Testing second-order perturbation theory for a quadratic-plus-quartic potential in five dimensions

(a) A particle in five dimensions has H = −∇² + V with V = r⁴/5 + r²/3 (ħ²/2m = 1). E₀ is its lowest energy with angular momentum ℓ = 1. Let C be the energy through second order in P = r⁴/5 − 2r²/3. First order is too high and the second-order term is negative, which suggests E₀ ≥ C. Prove or refute this.
(b) As in (a), with ℓ = 3.

Bounds are rounded outwards (lower ones down, upper ones up), and in the proof C is rounded towards E₀. Gaps and percentages come from the rounded numbers as printed.

(a) Writing ψ = rYf(r), with Y a spherical harmonic, makes f a radial function in 7 dimensions, with ∇²f = f″ + 6f′/r and weight r⁶.

Without P the state is φ = e^(−r²/2), at energy 7. Averaging over the normalized φ², ⟨rⁿ⁺²⟩/⟨rⁿ⟩ = (n + 7)/2, so ⟨r²⟩ = 7/2, ⟨r⁴⟩ = 63/4, ⟨r⁶⟩ = 693/8 and ⟨r⁸⟩ = 9009/16. Then the first order is ⟨r⁴/5 − 2r²/3⟩ = 63/20 − 7/3 = 49/60. The correction gφ solves −∇²g + 2rg′ = −r⁴/5 + 2r²/3 + 49/60, and matching powers gives g = −r⁴/40 − 7r²/120. The second order is
  ⟨g(P − 49/60)⟩ = ⟨−r⁸/200 + r⁶/200 + 427r⁴/7200 + 343r²/7200⟩ = −9009/3200 + 693/1600 + 2989/3200 + 2401/14400 = −4613/3600
so C = 7 + 49/60 − 4613/3600 = 23527/3600 < 6.536.

For real W(r), integrating ‖f′ + Wf‖² by parts gives H = A†A + U, with A = d/dr + W and U = V + div W − W², where div W = W′ + 6W/r (it is enough to treat f that vanish near r = 0). As A†A ≥ 0, E₀ ≥ inf U, and a number lies under U if the difference can be written with no negative term. With W = ar, U = r⁴/5 + (1/3 − a²)r² + 7a, and inf U is largest near a = 1.22. For W = 4r/3,
  div W = 28/3 and W² = 16r²/9
  U = r⁴/5 − 13r²/9 + 28/3
  U − 20/3 = r⁴/5 − 13r²/9 + 8/3 = (1/5)(r² − 65/18)² + 19/324 ≥ 0
so E₀ ≥ 20/3 > 6.666. That exceeds C, so the claim is true here.

Upper bound. The mean energy of any trial state is at least E₀. The state f = e^(−ar²/2) has ⟨rⁿ⁺²⟩/⟨rⁿ⟩ = (n + 7)/(2a), and kinetic energy 7a/2. So ⟨H⟩ = 7a/2 + 63/(20a²) + 7/(6a), which has a minimum near a = 1.31, and a = 4/3 gives E₀ ≤ 14/3 + 567/320 + 7/8 = 7021/960 < 7.314.

A more flexible state does better. Take f = (1 + 7r²/12)φ with φ = e^(−7r²/8), so that f′/φ = −49r³/48 − 7r/12. Averaging over the normalized φ², ⟨rⁿ⁺²⟩/⟨rⁿ⟩ = 2(n + 7)/7, so ⟨r²⟩ = 2, ⟨r⁴⟩ = 36/7, ⟨r⁶⟩ = 792/49 and ⟨r⁸⟩ = 20592/343. Then
  norm = ⟨49r⁴/144 + 7r²/6 + 1⟩ = 7/4 + 7/3 + 1 = 61/12
  kinetic = ⟨2401r⁶/2304 + 343r⁴/288 + 49r²/144⟩ = 539/32 + 49/8 + 49/72 = 6811/288
  potential = ⟨49r⁸/720 + 749r⁶/2160 + 53r⁴/90 + r²/3⟩ = 143/35 + 1177/210 + 106/35 + 2/3 = 937/70
and E₀ ≤ (6811/288 + 937/70)/(61/12) < 7.286.

So 6.666 ≤ E₀ ≤ 7.286, a gap of 8.5% of the height above the bottom of the well. Numerically (uncertified) E₀ ≈ 7.2782. On the same scale the lower bound misses it by 8.4%, and the upper bounds 7.314 and 7.286 by 0.49% and 0.11%. C ≈ 6.5353 lies below the numerical E₀ by 10% of that scale.

(b) Writing ψ = r³Yf(r), with Y a spherical harmonic, makes f a radial function in 11 dimensions, with ∇²f = f″ + 10f′/r and weight r¹⁰.

Without P the state is φ = e^(−r²/2), at energy 11. Averaging over the normalized φ², ⟨rⁿ⁺²⟩/⟨rⁿ⟩ = (n + 11)/2, so ⟨r²⟩ = 11/2, ⟨r⁴⟩ = 143/4, ⟨r⁶⟩ = 2145/8 and ⟨r⁸⟩ = 36465/16. Then the first order is ⟨r⁴/5 − 2r²/3⟩ = 143/20 − 11/3 = 209/60. The correction gφ solves −∇²g + 2rg′ = −r⁴/5 + 2r²/3 + 209/60, and matching powers gives g = −r⁴/40 − 19r²/120. The second order is
  ⟨g(P − 209/60)⟩ = ⟨−r⁸/200 − 3r⁶/200 + 1387r⁴/7200 + 3971r²/7200⟩ = −7293/640 − 1287/320 + 198341/28800 + 43681/14400 = −19789/3600
so C = 11 + 209/60 − 19789/3600 = 32351/3600 < 8.987.

For real W(r), integrating ‖f′ + Wf‖² by parts gives H = A†A + U, with A = d/dr + W and U = V + div W − W², where div W = W′ + 10W/r (it is enough to treat f that vanish near r = 0). With W = ar, U = r⁴/5 + (1/3 − a²)r² + 11a, and inf U is largest near a = 1.39. For W = 3r/2,
  div W = 33/2 and W² = 9r²/4
  U = r⁴/5 − 23r²/12 + 33/2
  U − 95/8 = r⁴/5 − 23r²/12 + 37/8 = (1/5)(r² − 115/24)² + 19/576 ≥ 0
so E₀ ≥ 95/8 = 11.875. That exceeds C, so the claim is true here.

Upper bound. Take f = φ = r^(5/6) e^(−5r²/6), so that f′/φ = 5/(6r) − 5r/3. Averaging over the normalized φ², ⟨rⁿ⁺²⟩/⟨rⁿ⟩ = (3n + 38)/10, so ⟨1/r²⟩ = 5/16, ⟨r²⟩ = 19/5 and ⟨r⁴⟩ = 418/25. Then
  kinetic = ⟨25r²/9 − 25/9 + 25/(36r²)⟩ = 95/9 − 25/9 + 125/576 = 1535/192
  potential = ⟨r⁴/5 + r²/3⟩ = 418/125 + 19/15 = 1729/375
and E₀ ≤ 1535/192 + 1729/375 < 12.606.

So 11.875 ≤ E₀ ≤ 12.606, a gap of 5.8% of the height above the bottom of the well. Numerically (uncertified) E₀ ≈ 12.5959. On the same scale the lower bound misses it by 5.7%, and the upper by 0.080%. C ≈ 8.9864 lies below the numerical E₀ by 29% of that scale.